Weighted Anderson clusters for the spin-½ Heisenberg chain of corner-sharing pentagons

Each cell n ∈ ℤ has spins aₙ, bₙ, cₙ and dₙ of length ½ (ħ = 1), and

H = Σₙ [−aₙ·bₙ − bₙ·dₙ − dₙ·aₙ₊₁ + 0.5 (aₙ·cₙ + cₙ·aₙ₊₁)].

Bound the ground-state energy per cell, e, by sharing each coupling among its copies in a finite cluster, equally and then optimally.

Gaps and percentage ranges come from the printed, rounded bounds, and the ranges are rounded outwards (lower ends down, upper ends up).

If the translates of K add up to H, then e is at least K's lowest level. All bounds are verified and rounded outwards. On the consecutive sites a₁, b₁, c₁, d₁, a₂ (written a₁…a₂), equal shares give

K = −a₁·b₁ − b₁·d₁ − d₁·a₂ + (1/2) (a₁·c₁ + c₁·a₂).

For total spin 3/2, with a₁ + b₁, a₁ + b₁ + c₁ and a₁ + b₁ + c₁ + d₁ of lengths (0, ½, 1), (1, ½, 1), (1, 3/2, 1) or (1, 3/2, 2), the matrix is [[5/8, −5√3/24, −√6/6, 0], [−5√3/24, −23/24, 5√2/24, √30/24], [−√6/6, 5√2/24, 25/48, −7√15/48], [0, √30/24, −7√15/48, −3/16]]. The sectors of K begin at −0.559 for total spin ½ (5 multiplets), −(3 + √41)/8 ≈ −1.1754 for 3/2 (4) and −0.5 for 5/2 (1). So e ≥ −1.176.

On a₁…d₂, equal shares give

K = −(1/2) (a₁·b₁ + a₂·b₂ + b₁·d₁ + b₂·d₂) − d₁·a₂ + (1/4) (a₁·c₁ + a₂·c₂) + (1/2) c₁·a₂.

The sectors of K begin at −0.973 for total spin 0 (14 multiplets), −1.054 for 1 (28), −1.143 for 2 (20), −1.016 for 3 (7) and −0.5 for 4 (1). So e ≥ −1.143.

The lowest multiplet has ⟨a₁·b₁⟩ = 0.240 and ⟨a₂·b₂⟩ = 0.223; ⟨a₁·c₁⟩ = −0.413 and ⟨a₂·c₂⟩ = −0.400. To first order, moving part of a positive coupling to a copy with a higher mean, or of a negative coupling to a copy with a lower mean, raises the level. Optimizing and rounding gives

K = −0.1 a₁·b₁ − 0.9 a₂·b₂ − 0.5 b₁·d₁ − 0.5 b₂·d₂ − d₁·a₂ + 0.2 a₁·c₁ + 0.3 a₂·c₂ + 0.5 c₁·a₂.

The sectors of K begin at −0.912 for total spin 0, −1.027 for 1, −1.140 for 2, −0.985 for 3 and −0.5 for 4. So e ≥ −1.140.

Matrix-product states of bond dimension χ give e ≤ −1.090 (χ = 2), −1.1052 (χ = 4), −1.10689 (χ = 8) and −1.1069 (χ = 16 to 48). For 14 of the 33 clusters tried, picked by their results, the table has the lower bound with equal shares, that level's total spin, and the bound with optimized shares. A gap is the distance to −1.1069 as a fraction of |e| ≈ 1.1069.

cluster | spins | states | equal shares | total spin | gap | optimized | gap | time
a₁…a₂ | 5 | 32 | −1.176 | 3/2 | 6.2% | −1.176 | 6.2% | 0.01 s
a₁…b₂ | 6 | 64 | −1.174 | 2 | 6.1% | −1.172 | 5.9% | 0.02 s
a₁…c₂ | 7 | 128 | −1.147 | 3/2 | 3.6% | −1.145 | 3.4% | 0.04 s
a₁…d₂ | 8 | 256 | −1.143 | 2 | 3.3% | −1.140 | 3.0% | 0.07 s
a₁…a₃ | 9 | 512 | −1.146 | 5/2 | 3.5% | −1.126 | 1.7% | 0.08 s
b₁…b₃ | 9 | 512 | −1.144 | 5/2 | 3.4% | −1.137 | 2.7% | 0.1 s
c₁…c₃ | 9 | 512 | −1.142 | 3/2 | 3.2% | −1.134 | 2.4% | 0.07 s
d₁…d₃ | 9 | 512 | −1.144 | 5/2 | 3.4% | −1.137 | 2.7% | 0.09 s
a₁…b₃ | 10 | 1024 | −1.142 | 3 | 3.2% | −1.125 | 1.6% | 0.2 s
a₁…c₃ | 11 | 2048 | −1.132 | 5/2 | 2.3% | −1.121 | 1.3% | 0.5 s
a₁…d₃ | 12 | 4096 | −1.130 | 3 | 2.1% | −1.120 | 1.2% | 0.4 s
a₁…a₄ | 13 | 8192 | −1.133 | 7/2 | 2.4% | −1.1154 | 0.77% | 3 s
c₁…c₄ | 13 | 8192 | −1.130 | 5/2 | 2.1% | −1.119 | 1.1% | 1 s
a₁…b₄ | 14 | 16384 | −1.131 | 4 | 2.2% | −1.1150 | 0.73% | 9 s

So −1.1150 ≤ e ≤ −1.1069. The lower bound comes from the row a₁…b₄, by a separate certificate that is not printed. Optimized, a₁…a₃ already beats the −1.130 of 13 spins with equal shares. The cluster b₁…b₃, which cuts a₁·b₁, a₁·c₁ on the left and b₃·d₃, a₃·c₃ on the right, leaves an optimized gap of 0.0301, which is 1.6 times the 0.0191 of a₁…a₃, which cuts d₀·a₁, c₀·a₁ on the left and a₃·b₃, a₃·c₃ on the right. On a₁…c₃ optimizing gains 0.011. With the rest kept equal, reweighting aₙ·bₙ, bₙ·dₙ and dₙ·aₙ₊₁ alone recovers 5% of the unrounded gain; aₙ·cₙ and cₙ·aₙ₊₁ alone, 63% (separate gains need not add up).

On a₁…b₄, the rounded shares below, listed from left to right, prove e ≥ −1.1151. This cluster's −1.1150 in the table above uses the shares before rounding. At the optimum, some state of the lowest level gives all copies of a term one mean. The means are uncertified.

term | copies' means at equal shares | new shares | common mean at the optimum | trial state
aₙ·bₙ | 0.22, 0.23, 0.23, 0.24 | 0.03, −0.4, −0.55, −0.08 | 0.237 | 0.237
bₙ·dₙ | 0.25, 0.25, 0.25 | −0.37, −0.26, −0.37 | 0.246 | 0.248
dₙ·aₙ₊₁ | 0.24, 0.24, 0.24 | −0.58, −0.46, 0.04 | 0.238 | 0.237
aₙ·cₙ | −0.54, −0.40, −0.37 | 0.04, 0.26, 0.2 | −0.397 | −0.385
cₙ·aₙ₊₁ | −0.33, −0.39, −0.45 | 0.18, 0.26, 0.06 | −0.390 | −0.385

The classical energy is −1, so fluctuations deepen it by 10.6 to 11.5%. Linear spin-wave theory gives −1.0951, above [−1.1150, −1.1069].

With coupling J on aₙ·cₙ and cₙ·aₙ₊₁, the cluster a₁…d₂ has these rounded best shares. The upper bounds use χ ≤ 16.

J | equal-share bound | shares of aₙ·bₙ | bₙ·dₙ | aₙ·cₙ | e ≥ | e ≤
0.25 | −0.937 | −0.2, −0.8 | −0.5, −0.5 | 0.1, 0.15 | −0.935 | −0.919
0.75 | −1.360 | 0, −1 | −0.5, −0.5 | 0.25, 0.5 | −1.354 | −1.303
1 | −1.583 | 0, −1 | −0.5, −0.5 | 0.4, 0.6 | −1.575 | −1.504
1.5 | −2.040 | 0, −1 | −0.5, −0.5 | 0.5, 1 | −2.029 | −1.917